CH₃⁸⁺ as a regular tetrahedron: a lower bound from the local energy of a combination of Slater functions

An electron moves around these fixed nuclei, with positions (x, y, z) in bohr:
  1: charge 6 at (0.003, 0, 0.002)
  2: charge 1 at (−0.157, 0.16, −0.224)
  3: charge 1 at (−0.157, −0.16, −0.224)
  4: charge 1 at (−0.317, 0, 0.002)
E is the ground-state energy. In atomic units, without the constant repulsion between the nuclei, H = −∇²/2 + V, where V is the sum over the nuclei of −(charge)/(distance from the nucleus). Write Δ for ∇².
A variational calculation with many Gaussians gives E ≈ −27.216 (computed). The task is to prove a lower bound without a basis set.

Terms that are alike share a coefficient, and are written as sums:
  Σ is over all the nuclei
  Σ_A is over nucleus 1
  Σ_B is over nuclei 2, 3 and 4
  Σ_K is over the pairs (1, 2), (1, 3) and (1, 4), 0.32 apart
  Σ_L is over the pairs (2, 3), (2, 4) and (3, 4), 0.32 apart
Inside a sum, a is the electron's distance from the first nucleus and b from the second. So |∇a| = 1 and Δa = 2/a, and c = ∇a·∇b is the cosine of the angle between the directions to the two nuclei. Also r² = x² + y² + z².

For a positive function P, which may have cusps but no kink across a surface, the local energy of φ = P is
  W = Hφ/φ = V − ΔP/(2P).
For any state ψ, integration by parts gives ⟨ψ|H − W|ψ⟩ = ∫|∇ψ − ψ∇φ/φ|²/2 ≥ 0, so E ≥ inf W (Barta's inequality). If P is a linear combination of fixed functions, W ≥ a given bound is one linear constraint on the coefficients for each point, so the best bound comes from linear programs, and needs no integrals. Only a few constraints are active. Adding a multiple of f to P changes W at the rate ((V − W)f − Δf/2)/P. The sum of these rates, weighted by the active constraints' Lagrange multipliers, is the rate at which the best bound starts to change, so it gives the coefficient's sign. The exception is an f that outgrows P far away, as a negative coefficient would then make P negative. Limits are for ε → 0⁺. Where W diverges, the constraint is that its leading coefficient is not negative, and the rates are those of that coefficient. The rates use the printed coefficients. Multipliers and optimized values are only computed. The multipliers add up to 1, apart from those where W diverges, and negligible ones are left out. “Proved” means that P > 0 and W ≥ the bound were verified for all configurations by interval arithmetic on boxes, with 1/r as a coordinate far away, and with each pole bounded through its coefficient. Proved bounds are rounded down, and the gaps and their percentages come from the bounds and E as printed.

Far away, W tends to −k²/2 if P falls off as exp(−kr), so the bound can only approach E if k ≤ √(−2E) ≈ 7.38. Start with equal orbitals on all the nuclei, P = Σ(exp(−6.6a)). At a nucleus, W has a pole with coefficient 6.6/P minus the charge. For one nucleus of each kind:
  nucleus 1: P ≈ 1.363, coefficient −1.158
  nucleus 2: P ≈ 1.363, coefficient 3.842
A negative pole leaves W unbounded below, so this gives no bound.

Each new term comes from a scan of simple ones, with exponents and constants sized from the variational calculation. Every candidate in turn is added, with all the coefficients roughly optimized, and is set aside if that fails or makes them very large. One of the rest is picked by how close its bound comes to the computed E, with a penalty for a long formula. The other candidates shown are sampled afterwards, favouring those that gain, but leaving out any that beat it or nearly tie. Pairs of the candidates shown are tried too, though some may be skipped. A pair is kept only if it looks clearly better than those tried that include the term picked and have no tiny coefficient. The search also tries dropping a term that it added earlier. These tries are reported only when they are adopted.

Round 1. About 80 candidates are tried for a term βf, including these:
  f = Σ_A(exp(−6.6a)/(0.5 + a)), Δf = Σ_A((−13.2/(a(0.5 + a)) + 43.56/(0.5 + a) − 2/(a(0.5 + a)²) + 13.2/(0.5 + a)² + 2/(0.5 + a)³) exp(−6.6a)).
  f = Σ_L((a − b) exp(−6.6a) + (b − a) exp(−6.6b)), Δf = Σ_L((2/a − 13.2(a − b)/a − 2/b + 13.2(c − 1) + 43.56(a − b)) exp(−6.6a) + (−2/a + 2/b − 13.2(b − a)/b + 13.2(c − 1) + 43.56(b − a)) exp(−6.6b)).
  f = Σ_K((a² − b²) exp(−10a)), Δf = Σ_K((−60a + 20b²/a + 100a² − 100b² + 40bc) exp(−10a)).
  f = Σ_K(exp(−6.6a)/(0.5 + b)), Δf = Σ_K((−13.2/(a(0.5 + b)) + 43.56/(0.5 + b) − 2/(b(0.5 + b)²) + 13.2c/(0.5 + b)² + 2/(0.5 + b)³) exp(−6.6a)).
  f = Σ_K(a² exp(−6.6b)), Δf = Σ_K((6 − 13.2a²/b + 43.56a² − 26.4ac) exp(−6.6b)). It outgrows P far away, so β ≥ 0.
  f = Σ_A(a² exp(−10a)), Δf = Σ_A((6 − 60a + 100a²) exp(−10a)).
With all the coefficients optimized again:
  f | best β | bound
  Σ_A(exp(−6.6a)/(0.5 + a)) | 3.8 | −36.7
  Σ_L((a − b) exp(−6.6a) + (b − a) exp(−6.6b)) | no bound
  Σ_K((a² − b²) exp(−10a)) | −2.1 | −60.7
  Σ_K(exp(−6.6a)/(0.5 + b)) | 2.6 | −30.1
  Σ_K(a² exp(−6.6b)) | no bound
  Σ_A(a² exp(−10a)) | no bound
Keep Σ_K(exp(−6.6a)/(0.5 + b)), so that P = Σ(exp(−6.6a)) + β Σ_K(exp(−6.6a)/(0.5 + b)).
With β = 3, E ≥ −30.2 is proved, which leaves a gap of 3.0 to the computed E.
At the optimum, the active constraint is:
  (1) (0.14, 0, −0.25), 0.29 from nucleus 1: multiplier 1

Round 2. About 80 candidates are tried for a term γf, including these:
  f = Σ_K(exp(−3.3a − 3.3b)), Δf = Σ_K((−6.6/a − 6.6/b + 21.78(1 + c)) exp(−3.3a − 3.3b)).
  f = Σ_K(exp(−3.3a − 3.3b)/(a + b)), Δf = Σ_K((−6.6/(a(a + b)) − 6.6/(b(a + b)) + 21.78(1 + c)/(a + b) − 2/(a(a + b)²) − 2/(b(a + b)²) + 13.2(1 + c)/(a + b)² + 4(1 + c)/(a + b)³) exp(−3.3a − 3.3b)).
  f = Σ_L((a + b)² exp(−3.3a − 3.3b)), Δf = Σ_L((4(a + b)/a − 6.6(a + b)²/a + 4(a + b)/b − 6.6(a + b)²/b + 4(1 + c) − 26.4(1 + c)(a + b) + 21.78(1 + c)(a + b)²) exp(−3.3a − 3.3b)). It outgrows P far away, so γ ≥ 0.
  f = Σ_K(exp(−6.6a)/(0.2 + b)), Δf = Σ_K((−13.2/(a(0.2 + b)) + 43.56/(0.2 + b) − 2/(b(0.2 + b)²) + 13.2c/(0.2 + b)² + 2/(0.2 + b)³) exp(−6.6a)).
With all the coefficients optimized again:
  f | rate at (1) | best γ | bound
  Σ_K(exp(−3.3a − 3.3b)) | 0.82 | no gain (meaning under about 1% of what is left to gain)
  Σ_K(exp(−3.3a − 3.3b)/(a + b)) | −2.1 | −0.20 | −29.63
  Σ_L((a + b)² exp(−3.3a − 3.3b)) | 0.67 | 0.15 | −30.04
  Σ_K(exp(−6.6a)/(0.2 + b)) | −0.87 | −0.67 | −29.46
Keep Σ_K(exp(−6.6a)/(0.2 + b)), so that P = Σ(exp(−6.6a)) + β Σ_K(exp(−6.6a)/(0.5 + b)) + γ Σ_K(exp(−6.6a)/(0.2 + b)).
With γ = −0.7 and β = 4, E ≥ −29.5 is proved, which leaves a gap of 2.3.
At the optimum, the active constraints are:
  (1) (0.11, 0, −0.26), 0.28 from nucleus 1: multiplier 0.56
  (2) (−0.19, 0, −0.14), 0.18 from nuclei 2 and 3: multiplier 0.44

Round 3. So far k = 6.6. Try other values in P = Σ(exp(−ka)) + β Σ_K(exp(−ka)/(0.5 + b)) + γ Σ_K(exp(−ka)/(0.2 + b)), optimizing the coefficients for each:
  k = 5.3: no bound
  k = 5.9: no bound
  k = 6.4: −29.03
  k = 6.6: −29.46
  k = 6.9: −30.40
  k = 7.3: −31.94
Keep k = 6.4, so that P = Σ(exp(−6.4a)) + β Σ_K(exp(−6.4a)/(0.5 + b)) + γ Σ_K(exp(−6.4a)/(0.2 + b)).
With γ = −0.7 and β = 4, E ≥ −29.06 is proved, which leaves a gap of 1.8.
At the optimum, the active constraints are:
  (1) (−0.2, 0, −0.14), 0.18 from nucleus 4: multiplier 0.6
  (2) (0.12, 0, 0.08), 0.14 from nucleus 1: multiplier 0.4

Round 4. About 80 candidates are tried for a term δf, including these:
  f = Σ_L((a² − b²) exp(−10a) + (b² − a²) exp(−10b)), Δf = Σ_L((−60a + 20b²/a + 100a² − 100b² + 40bc) exp(−10a) + (20a²/b − 60b − 100a² + 40ac + 100b²) exp(−10b)).
  f = Σ_L(ab exp(−3.2a − 3.2b)), Δf = Σ_L((2a/b + 2b/a − 6.4a(2 + c) − 6.4b(2 + c) + 2c + 20.48ab(1 + c)) exp(−3.2a − 3.2b)). It outgrows P far away, so δ ≥ 0.
  f = Σ_B(a³ exp(−6.4a)), Δf = Σ_B((12a − 51.2a² + 40.96a³) exp(−6.4a)). It outgrows P far away, so δ ≥ 0.
  f = Σ_K((b² − a²) exp(−10b)), Δf = Σ_K((20a²/b − 60b − 100a² + 40ac + 100b²) exp(−10b)).
  f = Σ_L(exp(−3.2a − 3.2b)), Δf = Σ_L((−6.4/a − 6.4/b + 20.48(1 + c)) exp(−3.2a − 3.2b)).
  f = Σ_K(b² exp(−6.4a)), Δf = Σ_K((6 − 12.8b²/a + 40.96b² − 25.6bc) exp(−6.4a)). It outgrows P far away, so δ ≥ 0.
With all the coefficients optimized again:
  f | rates at (1), (2) | weighted sum | best δ | bound
  Σ_L((a² − b²) exp(−10a) + (b² − a²) exp(−10b)) | 1.4, 0.038 | 0.86 | 1.3 | −28.46
  Σ_L(ab exp(−3.2a − 3.2b)) | −0.074, −0.099 | −0.084 | no gain
  Σ_B(a³ exp(−6.4a)) | −0.11, −0.047 | −0.085 | no gain
  Σ_K((b² − a²) exp(−10b)) | 0.56, −0.017 | 0.33 | 2.4 | −28.41
  Σ_L(exp(−3.2a − 3.2b)) | 4.6, −0.95 | 2.4 | 0.32 | −28.59
  Σ_K(b² exp(−6.4a)) | −0.58, 0.84 | −0.012 | no gain
Keep Σ_K((b² − a²) exp(−10b)), so that P = Σ(exp(−6.4a)) + β Σ_K(exp(−6.4a)/(0.5 + b)) + γ Σ_K(exp(−6.4a)/(0.2 + b)) + δ Σ_K((b² − a²) exp(−10b)).
With δ = 2.4, γ = −1.2 and β = 4.8, E ≥ −28.45 is proved, which leaves a gap of 1.2.
At the optimum, the active constraints are:
  (1) (0.12, 0, 0.09), 0.15 from nucleus 1: multiplier 0.7
  (2) (−0.16, 0, −0.12), 0.19 from nuclei 2 and 3: multiplier 0.3
  (3) (ε − 0.157, 0.16, −0.224), on nucleus 2: the coefficient of 1/ε in W, multiplier 0.39

Round 5. About 80 candidates are tried for a term ηf, including these:
  f = Σ_K(exp(−3.2a − 3.2b)), Δf = Σ_K((−6.4/a − 6.4/b + 20.48(1 + c)) exp(−3.2a − 3.2b)).
  f = Σ_A(exp(−6.4a)), Δf = Σ_A((40.96 − 12.8/a) exp(−6.4a)).
  f = Σ_K(exp(−3.2a − 6.4b)), Δf = Σ_K((−6.4/a − 12.8/b + 10.24(5 + 4c)) exp(−3.2a − 6.4b)).
  f = Σ_A(exp(−20a)), Δf = Σ_A((400 − 40/a) exp(−20a)).
With all the coefficients optimized again:
  f | rates at (1), (2), (3) | weighted sum | best η | bound
  Σ_K(exp(−3.2a − 3.2b)) | −1.01, 1.67, 0.208 | −0.12 | −0.28 | −28.39
  Σ_A(exp(−6.4a)) | 0.36, −0.35, −0.052 | 0.13 | 1.9 | −28.22
  Σ_K(exp(−3.2a − 6.4b)) | −0.67, 1.4, 0.73 | 0.24 | 3.3 | −28.11
  Σ_A(exp(−20a)) | −1.0, −0.47, −0.00067 | −0.84 | −0.17 | −28.28
Keep Σ_K(exp(−3.2a − 6.4b)), so that P = Σ(exp(−6.4a)) + β Σ_K(exp(−6.4a)/(0.5 + b)) + γ Σ_K(exp(−6.4a)/(0.2 + b)) + δ Σ_K((b² − a²) exp(−10b)) + η Σ_K(exp(−3.2a − 6.4b)).
With η = 3.3, δ = 2.5, γ = −3.9 and β = 11.2, E ≥ −28.12 is proved, which leaves a gap of 0.90.
At the optimum, the active constraints are:
  (1) (0.13, 0, 0.09), 0.15 from nucleus 1: multiplier 0.65
  (2) (−0.09, 0.07, −0.12), 0.15 from nucleus 2: multiplier 0.25
  (3) (−0.43, 0, −0.31), 0.33 from nuclei 2, 3 and 4: multiplier 0.1
  (4) (ε − 0.157, 0.16, −0.224), on nucleus 2: the coefficient of 1/ε in W, multiplier 0.24

Round 6. About 70 candidates are tried for a term ζf, including these:
  f = Σ_K(exp(−5.12a − 1.28b)), Δf = Σ_K((−10.24/a − 2.56/b + 1.6384(17 + 8c)) exp(−5.12a − 1.28b)).
  f = Σ_A(exp(−6.4a)).
  f = Σ_B(a² exp(−20a)), Δf = Σ_B((6 − 120a + 400a²) exp(−20a)).
  f = Σ_K(b² exp(−6.4a)). It outgrows P far away, so ζ ≥ 0.
  f = Σ_L(exp(−6.4b)/(0.5 + a) + exp(−6.4a)/(0.5 + b)), Δf = Σ_L((−12.8/(a(0.5 + b)) + 40.96/(0.5 + b) − 2/(b(0.5 + b)²) + 12.8c/(0.5 + b)² + 2/(0.5 + b)³) exp(−6.4a) + (−12.8/(b(0.5 + a)) + 40.96/(0.5 + a) − 2/(a(0.5 + a)²) + 12.8c/(0.5 + a)² + 2/(0.5 + a)³) exp(−6.4b)).
With all the coefficients optimized again:
  f | rates at (1), (2), (3), (4) | weighted sum | best ζ | bound
  Σ_K(exp(−5.12a − 1.28b)) | −0.133, 0.377, 0.204, −0.0452 | 0.017 | no gain
  Σ_A(exp(−6.4a)) | 0.18, −0.16, −0.021, −0.028 | 0.068 | 2.5 | −27.96
  Σ_B(a² exp(−20a)) | −0.00095, 0.0023, −0.014, −0.000075 | −0.0015 | −37 | −28.06
  Σ_K(b² exp(−6.4a)) | 0.47, −0.46, 0.034, −0.0058 | 0.19 | 0.62 | −28.02
  Σ_L(exp(−6.4b)/(0.5 + a) + exp(−6.4a)/(0.5 + b)) | −1.29, −1.05, 3.63, 2.91 | −0.040 | no gain
Keep Σ_A(exp(−6.4a)), so that P = Σ(exp(−6.4a)) + β Σ_K(exp(−6.4a)/(0.5 + b)) + γ Σ_K(exp(−6.4a)/(0.2 + b)) + δ Σ_K((b² − a²) exp(−10b)) + η Σ_K(exp(−3.2a − 6.4b)) + ζ Σ_A(exp(−6.4a)).
With ζ = 2.5, η = 2.6, δ = 3.5, γ = −2.77 and β = 8.4, E ≥ −27.97 is proved, which leaves a gap of 0.75.

So far, P = Σ(exp(−6.4a)) + 8.4 Σ_K(exp(−6.4a)/(0.5 + b)) − 2.77 Σ_K(exp(−6.4a)/(0.2 + b)) + 3.5 Σ_K((b² − a²) exp(−10b)) + 2.6 Σ_K(exp(−3.2a − 6.4b)) + 2.5 Σ_A(exp(−6.4a))
gives E ≥ −27.97. The gap is 2.8% of the binding energy, −E.

The search went further. Those steps are left out, as each gained little or was not proved, but they did lead to a better bound. The best one proved is E ≥ −27.88, which leaves a gap of 0.66, and comes from
  P = Σ(exp(−6.4a)) + 10.54 Σ_K(exp(−6.4a)/(0.5 + b)) − 3.74 Σ_K(exp(−6.4a)/(0.2 + b)) + 2.7 Σ_K((b² − a²) exp(−10b)) + 4 Σ_K(exp(−3.2a − 6.4b)) + 3 Σ_A(exp(−6.4a)) − 8 Σ_B(a exp(−20a)).